A lower bound worked in full for 6-chlorofulvene (C₆H₅Cl), (4e, 4o)

The model geometry is planar Cs, with these bond lengths in Å: C1–C2 1.34; C1–C5 1.46; C2–C3 1.45; C3–C4 1.34; C4–C5 1.46; C5–C6 1.34; C6–Cl 1.70; C1–H1 1.07; C2–H2 1.07; C3–H3 1.07; C4–H4 1.07; C6–H5 1.08. Angles: C5–C1–C2 108°, C3–C2–C1 109°, C6–C5–C1 129°, Cl–C6–C5 124°, H1–C1–C2 128°, H2–C2–C1 127°, H3–C3–C2 124°, H4–C4–C5 124°, H5–C6–C5 122°. Dihedral: Cl–C6–C5–C1 0°. H is the Coulomb Hamiltonian of 4 electrons in the 4 natural orbitals of a ¹A′ CASSCF/6-31G solution, with 27 inner orbitals (23 a′, 4 a″) kept full.

Orbitals (Cs labels; main atomic weights):
1 (a′): σ(C1–C5); C5 2p 40%, C1 2p 36%
2 (a″): π(C1–C2); C1 2p 49%, C2 2p 45%
3 (a″): π*(C1–C2); C2 2p 46%, C1 2p 46%
4 (a′): σ*(C1–C5); C1 2p 31%, C5 2p 29%, C1 2s 18%

With E_pq = Σ_σ a†_pσ a_qσ, and leaving out the constant energy of the nuclei and inner orbitals, H = Σ h_pq E_pq + ½ Σ (pq|rs)(E_pq E_rs − δ_qr E_ps). The integrals below, rounded to whole millihartrees (mEh), define this finite model, whose lower bounds say nothing about the continuum. Those not related to them by permutation symmetry are zero.
h₁₁ = −2110, h₂₂ = −1531, h₃₃ = −1271, h₄₄ = −1170, h₁₄ = 140, h₂₃ = −204
(11|11) = 679, (22|22) = 435, (33|33) = 458, (44|44) = 686, (11|22) = 371, (11|33) = 385, (11|44) = 658, (22|33) = 438, (22|44) = 385, (33|44) = 404
(12|12) = 17, (13|13) = 19, (14|14) = 161, (23|23) = 131, (24|24) = 14, (34|34) = 20
(11|14) = −9, (11|23) = 105, (12|13) = 17, (12|24) = −13, (12|34) = −16, (13|24) = −15, (13|34) = −18, (14|22) = −72, (14|23) = −45, (14|33) = −82, (14|44) = −22, (22|23) = 12, (23|33) = 14, (23|44) = 118, (24|34) = 16

Enclose its lowest singlet energy E by a trial state and a certificate short enough to check.

Energy bounds are rounded outwards (lower ones down, upper ones up), and floors on eigenvalues and the certificate's constant are rounded down. Gaps come from the printed energies.

The determinant Φ with occupations |2200⟩ has E₀ = 2h₁₁ + 2h₂₂ + (11|11) + (22|22) + 4(11|22) − 2(12|12) = −4718. These orthogonal functions have its spin:
E₃₂²Φ/2, with coupling to Φ (23|23) = 131, lies −2h₂₂ + 2h₃₃ − (22|22) + (33|33) − 4(11|22) + 4(11|33) + 2(12|12) − 2(13|13) = 595 above it
E₄₁²Φ/2, with coupling to Φ (14|14) = 161, lies −2h₁₁ + 2h₄₄ − (11|11) + (44|44) − 4(11|22) + 4(22|44) + 2(12|12) − 2(24|24) = 1949 above it
E₃₂E₄₁Φ, with squared norm 4 and coupling to Φ −2(13|24) + 4(14|23) = −150
E₃₁²E₄₂²Φ/4, with coupling to Φ 0
On Φ and these, H − E₀ has the lower triangle [0; 131, 595; 161, 0, 1949; −150, −148, −148, 6136; 0, 161, 131, −150, 2556]. The coefficients 1, −0.21, −0.08, 0.02, 0.02 give E ≤ −4718 − 44.7649/1.0525 ≤ −4760.53. Full CI, which is numerically exact, gives E ≤ −4761.855, so the correlation energy E₀ − E is 43.855 mEh.

On 4 electrons, H is a sum over pairs of K = (h + h′)/3 + v, where h and h′ act on the pair's two electrons and v is their repulsion. A singlet has on average 3 singlet and 3 triplet pairs. Each costs at least K's lowest eigenvalue for its spin (the D condition). The normalized pair 11 has 2×(−2110)/3 + 679 = −727.7, and 12 has (−2110 − 1531)/3 + 371 ± 17. Here are K's blocks, as rounded lower triangles, each with a floor on its eigenvalues that was proved by exact elimination.
Singlet 11, 14, 22, 23, 33, 44: [−727.7; 53.3, −274.3; 17.0, −18.4, −585.7; 24.0, −31.0, −79.2, −365.0; 19.0, −25.5, 131.0, −76.4, −389.3; 161.0, 34.9, 14.0, 22.6, 20.0, −94.0] ≥ −773.6
Singlet 12, 13, 24, 34: [−825.7; 54.0, −723.0; −38.3, −61.0, −501.3; −60.0, −53.3, 66.0, −389.7] ≥ −851.9
Triplet 12, 13, 24, 34: [−859.7; 20.0, −761.0; 12.3, 29.0, −529.3; 30.0, 17.3, 34.0, −429.7] ≥ −865.3
Triplet 14, 23: [−596.3; −1.0, −627.0] ≥ −627.1
So E ≥ −3×851.9 − 3×865.3 = −5151.6, a gap of 889% of the correlation energy.

Holes give the Q condition. The full shell has the Fock elements F₁₁ = −2110 + 679 + 2×371 − 17 + 2×385 − 19 + 2×658 − 161 = 1200, F₂₂ = −1531 + 435 + 2×371 − 17 + 2×438 − 131 + 2×385 − 14 = 1130, F₃₃ = −1271 + 458 + 2×385 − 19 + 2×438 − 131 + 2×404 − 20 = 1471, F₄₄ = −1170 + 686 + 2×658 − 161 + 2×385 − 14 + 2×404 − 20 = 2215, F₁₄ = −168 and F₂₃ = 235, and the energy tr(h + F) = −66. Its 4 holes have −F for h and the same repulsion, and form 3 singlet and 3 triplet pairs.
Singlet 11, 14, 22, 23, 33, 44: [−121.0; 66.5, −319.3; 17.0, −18.4, −318.3; 24.0, −31.0, −93.8, −298.0; 19.0, −25.5, 131.0, −91.0, −522.7; 161.0, 48.1, 14.0, 22.6, 20.0, −790.7] ≥ −831.7
Singlet 12, 13, 24, 34: [−388.7; 43.7, −486.3; −29.0, −61.0, −716.0; −60.0, −44.0, 55.7, −804.7] ≥ −836.0
Triplet 12, 13, 24, 34: [−422.7; 9.7, −524.3; 3.0, 29.0, −744.0; 30.0, 8.0, 23.7, −844.7] ≥ −852.0
Triplet 14, 23: [−641.3; −1.0, −560.0] ≥ −641.4
So E ≥ −66 − 3×836.0 − 3×852.0 = −5130.0, a gap of 839%.

Subtracting squares first does better. Let γ_pq = ⟨E_pq⟩ and Γ_pq,rs = Σ_στ ⟨a†_pσ a†_qτ a_sτ a_rσ⟩ = Γ_qp,sr = Γ_rs,pq in a real state, so that ⟨H⟩ = Σ h_pq γ_pq + ½ Σ (pr|qs) Γ_pq,rs. ‖B‖² is ⟨B†B⟩ summed over any spin components, P†_pq = a†_p↑a†_q↓ + a†_q↑a†_p↓ (one term if p = q), and σ_pq = a†_p σ a_q with Pauli's matrices.
s₁ = ‖P†₂₂ − 0.4P†₂₃ + 0.19P†₃₃‖² = 1.3561 − 1.16γ₂₂ − 0.1961γ₃₃ + 0.952γ₂₃ + 0.5Γ₂₂,₂₂ + 0.16Γ₂₃,₂₃ + 0.16Γ₂₃,₃₂ + 0.01805Γ₃₃,₃₃ − 0.8Γ₂₂,₂₃ + 0.19Γ₂₂,₃₃ − 0.152Γ₂₃,₃₃
s₂ = ‖P†₁₄ + 0.36P†₁₁‖² = 2.1296 − 1.1296γ₁₁ − γ₄₄ − 0.72γ₁₄ + 0.0648Γ₁₁,₁₁ + Γ₁₄,₁₄ + Γ₁₄,₄₁ + 0.72Γ₁₁,₁₄
s₃ = ‖P†₂₂ + 0.59P†₁₁ + 0.22P†₃₃ + 0.09P†₄₄‖² = 1.4046 − 0.3481γ₁₁ − γ₂₂ − 0.0484γ₃₃ − 0.0081γ₄₄ + 0.17405Γ₁₁,₁₁ + 0.5Γ₂₂,₂₂ + 0.0242Γ₃₃,₃₃ + 0.00405Γ₄₄,₄₄ + 0.59Γ₁₁,₂₂ + 0.1298Γ₁₁,₃₃ + 0.0531Γ₁₁,₄₄ + 0.22Γ₂₂,₃₃ + 0.09Γ₂₂,₄₄ + 0.0198Γ₃₃,₄₄
s₄ = ‖P†₁₁ − 0.58P†₂₂ + 0.07P†₄₄ − 0.07P†₃₃‖² = 1.3462 − γ₁₁ − 0.3364γ₂₂ − 0.0049γ₃₃ − 0.0049γ₄₄ + 0.5Γ₁₁,₁₁ + 0.1682Γ₂₂,₂₂ + 0.00245Γ₃₃,₃₃ + 0.00245Γ₄₄,₄₄ − 0.58Γ₁₁,₂₂ − 0.07Γ₁₁,₃₃ + 0.07Γ₁₁,₄₄ + 0.0406Γ₂₂,₃₃ − 0.0406Γ₂₂,₄₄ − 0.0049Γ₃₃,₄₄
s₅ = ‖E₁₂ + 0.78E₁₃ − 0.33E₄₃‖² = γ₂₂ + 0.7173γ₃₃ + 1.56γ₂₃ + Γ₁₂,₂₁ + 0.6084Γ₁₃,₃₁ + 0.1089Γ₃₄,₄₃ + 1.56Γ₁₂,₃₁ − 0.66Γ₁₃,₂₄ − 0.5148Γ₁₃,₃₄
s₆ = ‖E₁₄ − 0.16E₂₃ − 0.12E₃₂ + 0.1E₄₁‖² = 0.01γ₁₁ + 0.0144γ₂₂ + 0.0256γ₃₃ + γ₄₄ + 1.01Γ₁₄,₄₁ + 0.04Γ₂₃,₃₂ + 0.2Γ₁₁,₄₄ − 0.272Γ₁₂,₄₃ − 0.344Γ₁₃,₄₂ + 0.0384Γ₂₂,₃₃
s₇ = ‖σ₁₄ − 0.09σ₄₁ + 0.04σ₃₂‖² = 0.0243γ₁₁ + 0.0048γ₂₂ + 3γ₄₄ − 2.0162Γ₁₄,₁₄ − 1.0081Γ₁₄,₄₁ − 0.0032Γ₂₃,₂₃ − 0.0016Γ₂₃,₃₂ + 0.54Γ₁₁,₄₄ − 0.16Γ₁₂,₃₄ − 0.08Γ₁₂,₄₃ + 0.0144Γ₁₃,₂₄ + 0.0072Γ₁₃,₄₂
s₈ = ‖σ₁₄ + 0.98σ₂₂‖² = 2.8812γ₂₂ + 3γ₄₄ − 2Γ₁₄,₁₄ − Γ₁₄,₄₁ − 2.8812Γ₂₂,₂₂ − 3.92Γ₁₂,₂₄ − 1.96Γ₁₂,₄₂
s₉ = ‖P†₁₁ + 0.97P†₂₃‖² = 2.8818 − γ₁₁ − 0.9409γ₂₂ − 0.9409γ₃₃ + 0.5Γ₁₁,₁₁ + 0.9409Γ₂₃,₂₃ + 0.9409Γ₂₃,₃₂ + 1.94Γ₁₁,₂₃
s₁₀ = ‖E₁₃ − 0.68E₁₂ + 0.33E₄₃‖² = 0.4624γ₂₂ + 1.1089γ₃₃ − 1.36γ₂₃ + 0.4624Γ₁₂,₂₁ + Γ₁₃,₃₁ + 0.1089Γ₃₄,₄₃ − 1.36Γ₁₂,₃₁ − 0.4488Γ₁₃,₂₄ + 0.66Γ₁₃,₃₄

In ⟨H⟩ − 192s₁ − 153.2s₂ − 90s₃ − 68s₄ − 35s₅ − 262s₆ − 147.9s₇ − 6.1s₈ − 18.8s₉ − 17s₁₀, these coefficients change:
constant: −1.3561×192 − 2.1296×153.2 − 1.4046×90 − 1.3462×68 − 2.8818×18.8 ≥ −858.76
γ₁₁: −2110 + 1.1296×153.2 + 0.3481×90 + 68 − 0.01×262 − 0.0243×147.9 + 18.8 ≈ −1825.03
γ₂₂: −1531 + 1.16×192 + 90 + 0.3364×68 − 35 − 0.0144×262 − 0.0048×147.9 − 2.8812×6.1 + 0.9409×18.8 − 0.4624×17 ≈ −1242.63
γ₃₃: −1271 + 0.1961×192 + 0.0484×90 + 0.0049×68 − 0.7173×35 − 0.0256×262 + 0.9409×18.8 − 1.1089×17 ≈ −1261.63
γ₄₄: −1170 + 153.2 + 0.0081×90 + 0.0049×68 − 262 − 3×147.9 − 3×6.1 ≈ −1739.74
γ₁₄: 280 + 0.72×153.2 ≈ 390.3
γ₂₃: −408 − 0.952×192 − 1.56×35 + 1.36×17 ≈ −622.26
Γ₁₁,₁₁: 339.5 − 0.0648×153.2 − 0.17405×90 − 0.5×68 − 0.5×18.8 ≈ 270.51
Γ₁₂,₂₁: 17 − 35 − 0.4624×17 ≈ −25.86
Γ₁₃,₃₁: 19 − 0.6084×35 − 17 ≈ −19.29
Γ₁₄,₁₄: 658 − 153.2 + 2.0162×147.9 + 2×6.1 ≈ 815.2
Γ₁₄,₄₁: 161 − 153.2 − 1.01×262 + 1.0081×147.9 + 6.1 ≈ −101.62
Γ₂₂,₂₂: 217.5 − 0.5×192 − 0.5×90 − 0.1682×68 + 2.8812×6.1 ≈ 82.64
Γ₂₃,₂₃: 438 − 0.16×192 + 0.0032×147.9 − 0.9409×18.8 ≈ 390.06
Γ₂₃,₃₂: 131 − 0.16×192 − 0.04×262 + 0.0016×147.9 − 0.9409×18.8 ≈ 72.35
Γ₃₃,₃₃: 229 − 0.01805×192 − 0.0242×90 − 0.00245×68 ≈ 223.19
Γ₃₄,₄₃: 20 − 0.1089×35 − 0.1089×17 ≈ 14.34
Γ₄₄,₄₄: 343 − 0.00405×90 − 0.00245×68 ≈ 342.47
Γ₁₁,₁₄: −18 − 0.72×153.2 ≈ −128.3
Γ₁₁,₂₂: 17 − 0.59×90 + 0.58×68 = 3.34
Γ₁₁,₂₃: 34 − 1.94×18.8 ≈ −2.47
Γ₁₁,₃₃: 19 − 0.1298×90 + 0.07×68 ≈ 12.08
Γ₁₁,₄₄: 161 − 0.0531×90 − 0.07×68 − 0.2×262 − 0.54×147.9 ≈ 19.2
Γ₁₂,₂₄: −26 + 3.92×6.1 ≈ −2.09
Γ₁₂,₃₁: 34 − 1.56×35 + 1.36×17 = 2.52
Γ₁₂,₃₄: −30 + 0.16×147.9 ≈ −6.34
Γ₁₂,₄₂: −144 + 1.96×6.1 ≈ −132.04
Γ₁₂,₄₃: −90 + 0.272×262 + 0.08×147.9 ≈ −6.9
Γ₁₃,₂₄: −32 + 0.66×35 − 0.0144×147.9 + 0.4488×17 ≈ −3.4
Γ₁₃,₃₄: −36 + 0.5148×35 − 0.66×17 ≈ −29.2
Γ₁₃,₄₂: −90 + 0.344×262 − 0.0072×147.9 ≈ −0.94
Γ₂₂,₂₃: 24 + 0.8×192 = 177.6
Γ₂₂,₃₃: 131 − 0.19×192 − 0.22×90 − 0.0406×68 − 0.0384×262 ≈ 61.9
Γ₂₂,₄₄: 14 − 0.09×90 + 0.0406×68 ≈ 8.66
Γ₂₃,₃₃: 28 + 0.152×192 ≈ 57.18
Γ₃₃,₄₄: 20 − 0.0198×90 + 0.0049×68 ≈ 18.55
Sharing each, unrounded, among its equal moments gives new integrals, and a new K.
Singlet 11, 14, 22, 23, 33, 44: [−675.67; 1.27, −474.68; 3.34, −18.38, −663.15; −1.75, −31.00, −21.09, −372.34; 12.08, −25.46, 61.90, −106.23, −394.71; 19.20, 60.88, 8.66, 22.63, 18.55, −474.89] ≥ −677.94
Singlet 12, 13, 24, 34: [−677.42; 2.55, −663.18; −2.02, −2.17, −595.12; −6.62, −31.55, 30.29, −582.12] ≥ −677.92
Triplet 12, 13, 24, 34: [−625.69; 0.03, −624.59; −0.07, −1.23, −623.12; 0.28, 2.35, −1.71, −610.79] ≥ −625.71
Triplet 14, 23: [−271.44; −1.00, −517.04] ≥ −517.05
So E ≥ −858.76 − 3×677.94 − 3×625.71 = −4769.71, a gap of 18%, and with the short trial state −4769.71 ≤ E ≤ −4760.53.

What each square buys, with the weights optimized afresh each time:
square | E ≥ with those up to it | E ≥ with all but it
s₁ | −4949.1 | −4851.1
s₂ | −4870.6 | −4855.4
s₃ | −4858.4 | −4832.5
s₄ | −4825.9 | −4809.2
s₅ | −4807.8 | −4799.9
s₆ | −4794.7 | −4803.7
s₇ | −4778.5 | −4787.5
s₈ | −4772.5 | −4775.1
s₉ | −4771.1 | −4772.3
s₁₀ | −4769.5 | −4771.1

A semidefinite program over all squares of aa, a†a† and a†a (DQG) certifies −4763.346 (a gap of 3.4%, in 0.06 s). Adding T1 and T2′, the sums of two squares of cubic operators whose three-electron terms cancel, gives −4761.863 (a gap of 0.018%, in 0.1 s).